Order of two Bloch levels at M in a hexagonal lattice with plane group p6

A particle in the infinite continuum has H = −∇² + V, with

V = 1.5 C₁ − 1.5 C₂
C₁ = cos(2x − y) + cos(x − 2y) + cos(x + y)
C₂ = cos(3x − 2y) + cos(2x + y) + cos(x − 3y)

The coordinates are the phases bᵢ·r of the cell's reciprocal basis, so ∇² = ∂x² + ∂x∂y + ∂y², with energies in units of ħ²b₁²/2m. Reciprocal vectors G = (h, j) have integer entries, and |G|² = h² + hj + j².

At Bloch vector k = (1/2, 0), sector A is odd under (x, y) → (−x, −y). Sector B is even under (−x, −y). Bound their lowest levels, E_A and E_B, and Δ = E_B − E_A.

Bounds are rounded outwards (lower ones down, upper ones up). Percentages, and bounds on Δ for this V, come from the printed numbers.

Term by term V ≥ −(1.5×3 + 1.5×3) = −9, and subdividing the cell proves V ≥ v = −5.56.

Sector A has symmetrized waves of kinetic energy 0.25, 0.75, 1.75, …, of which 18 are needed.

function | kinetic energy t | mean square
f₁ = sin(x/2) | 0.25 | 1/2
f₂ = sin(3x/2 − y) | 1.75 | 1/2
f₃ = sin(x/2 + y) | 1.75 | 1/2
f₄ = sin(3x/2 − 2y) | 3.25 | 1/2
f₅ = sin(x/2 − 2y) | 3.25 | 1/2
f₆ = sin(5x/2 − y) | 4.75 | 1/2
f₇ = sin(3x/2 + y) | 4.75 | 1/2
f₈ = sin(5x/2 − 2y) | 5.25 | 1/2
f₉ = sin(3x/2 − 3y) | 6.75 | 1/2
f₁₀ = sin(x/2 − 3y) | 7.75 | 1/2
f₁₁ = sin(7x/2 − 2y) | 9.25 | 1/2
f₁₂ = sin(5x/2 + y) | 9.75 | 1/2
f₁₃ = sin(x/2 + 3y) | 10.75 | 1/2
f₁₄ = sin(7x/2) | 12.25 | 1/2
f₁₅ = sin(5x/2 + 2y) | 15.25 | 1/2
f₁₆ = sin(9x/2 − y) | 16.75 | 1/2
f₁₇ = sin(x/2 + 4y) | 18.25 | 1/2
f₁₈ = sin(7x/2 + 2y) | 23.25 | 1/2

C₁f₁ = −(1/2) f₂ − (1/2) f₃ + (1/2) f₄ − (1/2) f₅ + (1/2) f₆ + (1/2) f₇
C₂f₁ = −(1/2) f₇ − (1/2) f₈ + (1/2) f₉ − (1/2) f₁₀ + (1/2) f₁₁ + (1/2) f₁₂
Vf₁ = −0.75 f₂ − 0.75 f₃ + 0.75 f₄ − 0.75 f₅ + 0.75 f₆ + 1.5 f₇ + 0.75 f₈ − 0.75 f₉ + 0.75 f₁₀ − 0.75 f₁₁ − 0.75 f₁₂
C₁f₇ = (1/2) f₁ − (1/2) f₅ + (1/2) f₆ + (1/2) f₁₃ + (1/2) f₁₄ + (1/2) f₁₅
C₂f₇ = −(1/2) f₁ + (1/2) f₈ − (1/2) f₉ + (1/2) f₁₆ + (1/2) f₁₇ + (1/2) f₁₈
Vf₇ = 1.5 f₁ − 0.75 f₅ + 0.75 f₆ − 0.75 f₈ + 0.75 f₉ + 0.75 f₁₃ + 0.75 f₁₄ + 0.75 f₁₅ − 0.75 f₁₆ − 0.75 f₁₇ − 0.75 f₁₈

So f₁ has energy θ = 0.25, and squared couplings (after normalization) w₂ = 0.75² = 0.5625, w₃ = 0.75² = 0.5625, w₄ = 0.75² = 0.5625, w₅ = 0.75² = 0.5625, w₆ = 0.75² = 0.5625, w₇ = 1.5² = 2.25, w₈ = 0.75² = 0.5625, w₉ = 0.75² = 0.5625, w₁₀ = 0.75² = 0.5625, w₁₁ = 0.75² = 0.5625 and w₁₂ = 0.75² = 0.5625. Orthogonal to f₁ and f₇, H ≥ t + v ≥ 0.75 − 5.56 = −4.81. So E = −4.82 is a lower bound if the Schur complement of H − E on f₁ and f₇ is nonnegative. Each other function lowers that by at most the product of its couplings over t + v − E, which leaves 1/2 × [[a, b], [b, c]], with
a = 5.07 − 1.125/1.01 − 1.125/2.51 − 0.5625/4.01 − 0.5625/4.51 − 0.5625/6.01 − 0.5625/7.01 − 0.5625/8.51 − 0.5625/9.01 ≥ 2.94
c = 9.57 − 0.5625/2.51 − 0.5625/4.01 − 0.5625/4.51 − 0.5625/6.01 − 0.5625/10.01 − 0.5625/11.51 − 0.5625/14.51 − 0.5625/16.01 − 0.5625/17.51 − 0.5625/22.51 ≥ 8.751
|b| = |1.5 − 0.5625/2.51 − 0.5625/4.01 + 0.5625/4.51 + 0.5625/6.01| ≤ 1.354
As a > 0 and ac ≥ b², E_A ≥ −4.82. From above, f₁ + u f₇ has energy (0.25 + 3 u + 4.75 u²)/(1 + u²), and u = −0.3 gives E_A ≤ −0.20.

Sector B starts at t = 0.25, 0.75, 1.75, …, of which 18 are needed.

function | t | mean square
g₁ = cos(x/2) | 0.25 | 1/2
g₂ = cos(3x/2 − y) | 1.75 | 1/2
g₃ = cos(x/2 + y) | 1.75 | 1/2
g₄ = cos(3x/2 − 2y) | 3.25 | 1/2
g₅ = cos(x/2 − 2y) | 3.25 | 1/2
g₆ = cos(5x/2 − y) | 4.75 | 1/2
g₇ = cos(3x/2 + y) | 4.75 | 1/2
g₈ = cos(5x/2 − 2y) | 5.25 | 1/2
g₉ = cos(x/2 + 2y) | 5.25 | 1/2
g₁₀ = cos(5x/2) | 6.25 | 1/2
g₁₁ = cos(3x/2 − 3y) | 6.75 | 1/2
g₁₂ = cos(5x/2 − 3y) | 7.75 | 1/2
g₁₃ = cos(x/2 − 3y) | 7.75 | 1/2
g₁₄ = cos(7x/2 − 2y) | 9.25 | 1/2
g₁₅ = cos(5x/2 + y) | 9.75 | 1/2
g₁₆ = cos(7x/2) | 12.25 | 1/2
g₁₇ = cos(5x/2 − 4y) | 12.25 | 1/2
g₁₈ = cos(9x/2 − 3y) | 15.75 | 1/2

C₁g₁ = (1/2) g₂ + (1/2) g₃ + (1/2) g₄ + (1/2) g₅ + (1/2) g₆ + (1/2) g₇
C₂g₁ = (1/2) g₇ + (1/2) g₈ + (1/2) g₁₁ + (1/2) g₁₃ + (1/2) g₁₄ + (1/2) g₁₅
Vg₁ = 0.75 g₂ + 0.75 g₃ + 0.75 g₄ + 0.75 g₅ + 0.75 g₆ − 0.75 g₈ − 0.75 g₁₁ − 0.75 g₁₃ − 0.75 g₁₄ − 0.75 g₁₅
C₁g₂ = (1/2) g₁ + (1/2) g₃ + (1/2) g₅ + (1/2) g₁₀ + (1/2) g₁₂ + (1/2) g₁₄
C₂g₂ = (1/2) g₂ + g₉ + (1/2) g₁₆ + (1/2) g₁₇ + (1/2) g₁₈
Vg₂ = 0.75 g₁ − 0.75 g₂ + 0.75 g₃ + 0.75 g₅ − 1.5 g₉ + 0.75 g₁₀ + 0.75 g₁₂ + 0.75 g₁₄ − 0.75 g₁₆ − 0.75 g₁₇ − 0.75 g₁₈

Here θ = 0.25, and w₂ = 0.75² = 0.5625, w₃ = 0.75² = 0.5625, w₄ = 0.75² = 0.5625, w₅ = 0.75² = 0.5625, w₆ = 0.75² = 0.5625, w₈ = 0.75² = 0.5625, w₁₁ = 0.75² = 0.5625, w₁₃ = 0.75² = 0.5625, w₁₄ = 0.75² = 0.5625 and w₁₅ = 0.75² = 0.5625. Keeping g₁ and g₂, with E = −4.82 below 0.75 − 5.56:
a = 5.07 − 0.5625/1.01 − 1.125/2.51 − 0.5625/4.01 − 0.5625/4.51 − 0.5625/6.01 − 0.5625/7.01 − 0.5625/8.51 − 0.5625/9.01 ≥ 3.497
c = 5.82 − 0.5625/1.01 − 0.5625/2.51 − 2.25/4.51 − 0.5625/5.51 − 0.5625/7.01 − 0.5625/8.51 − 1.125/11.51 − 0.5625/15.01 ≥ 4.156
|b| = |0.75 − 0.5625/1.01 − 0.5625/2.51 + 0.5625/8.51| ≤ 0.036
As a > 0 and ac ≥ b², E_B ≥ −4.82. From above, g₁ + u g₂ has energy (0.25 + 1.5 u + u²)/(1 + u²), and u = −0.62 gives E_B ≤ −0.21.

So far −4.62 ≤ Δ ≤ 4.61, which leaves the order open. Now let P project on a sector's n functions of least kinetic energy, listed above or not. Ritz's upper bound ignores the rest. Schur's lower bound keeps the couplings to them, but lowers V to −5.56 among them. Aronszajn's lowers W = V + 5.56 ≥ 0 to WP(PWP)⁻¹PW, and also bounds the second level, which Temple's inequality needs.

sector | n | Ritz (upper) | Schur | Aronszajn | Temple | (upper − best lower)/splitting | time
A | 1 | 0.25 | −4.82 | −4.82 | no bound | 2.7×10⁴% | 2 ms
A | 4 | −0.13 | −3.52 | −3.33 | no bound | 1.7×10⁴% | 2 ms
A | 9 | −0.61 | −1.92 | −1.61 | no bound | 5270% | 2 ms
A | 21 | −1.065 | −1.144 | −1.135 | −10.997 | 369% | 3 ms
A | 48 | −1.1167 | −1.1188 | −1.1187 | −1.3939 | 11% | 5 ms
A | 106 | −1.1184051 | −1.1184067 | −1.1184066 | −1.1188819 | 0.0079% | 14 ms
A | 234 | −1.11840650 | −1.11840651 | −1.11840652 | −1.11840651 | 5.3×10⁻⁵% | 63 ms
B | 1 | 0.25 | −4.82 | −4.82 | no bound | 2.7×10⁴% | 3 ms
B | 4 | −0.25 | −3.99 | −3.43 | no bound | 1.7×10⁴% | 3 ms
B | 9 | −0.55 | −1.96 | −1.56 | no bound | 5323% | 3 ms
B | 21 | −1.052 | −1.122 | −1.114 | −3.014 | 327% | 4 ms
B | 48 | −1.0978 | −1.0998 | −1.0997 | −1.2074 | 10% | 7 ms
B | 106 | −1.0994302 | −1.0994314 | −1.0994313 | −1.0995706 | 0.0058% | 15 ms
B | 234 | −1.09943122 | −1.09943123 | −1.09943125 | −1.09943123 | 5.3×10⁻⁵% | 70 ms

Hence 0.01897527 ≤ Δ ≤ 0.01897529, and A is lower. Among all the levels at this k (uncertified), E_A is band 1 and E_B is band 2.

First-order perturbation theory gives Δ = 0, missing the splitting. Second order gives 0.25 − 1.125/1.5 − 1.125/3 − 2.8125/4.5 − 0.5625/5 − 0.5625/6.5 − 0.5625/7.5 − 0.5625/9 − 0.5625/9.5 ≈ −1.89575 for A, which is provably too low, by about 4097% of |Δ|. For B it gives 0.25 − 1.125/1.5 − 1.125/3 − 0.5625/4.5 − 0.5625/5 − 0.5625/6.5 − 0.5625/7.5 − 0.5625/9 − 0.5625/9.5 ≈ −1.39575, which is provably too low, by about 1562% of |Δ|.

With λV in place of V, the two unrounded second-order sums predict Δ ≈ 0.5 λ².

λ | predicted | certified Δ
−1 | 0.500 | [0.0165, 0.0166]
0.25 | 0.0313 | [0.0151, 0.0152]
0.5 | 0.125 | [0.0268, 0.0269]
1 | 0.500 | [0.0189, 0.0190]
2 | 2.00 | [−0.00311, −0.00310]
4 | 8.00 | [−0.00390, −0.00389]

By continuity the two levels cross between λ = 1 and 2.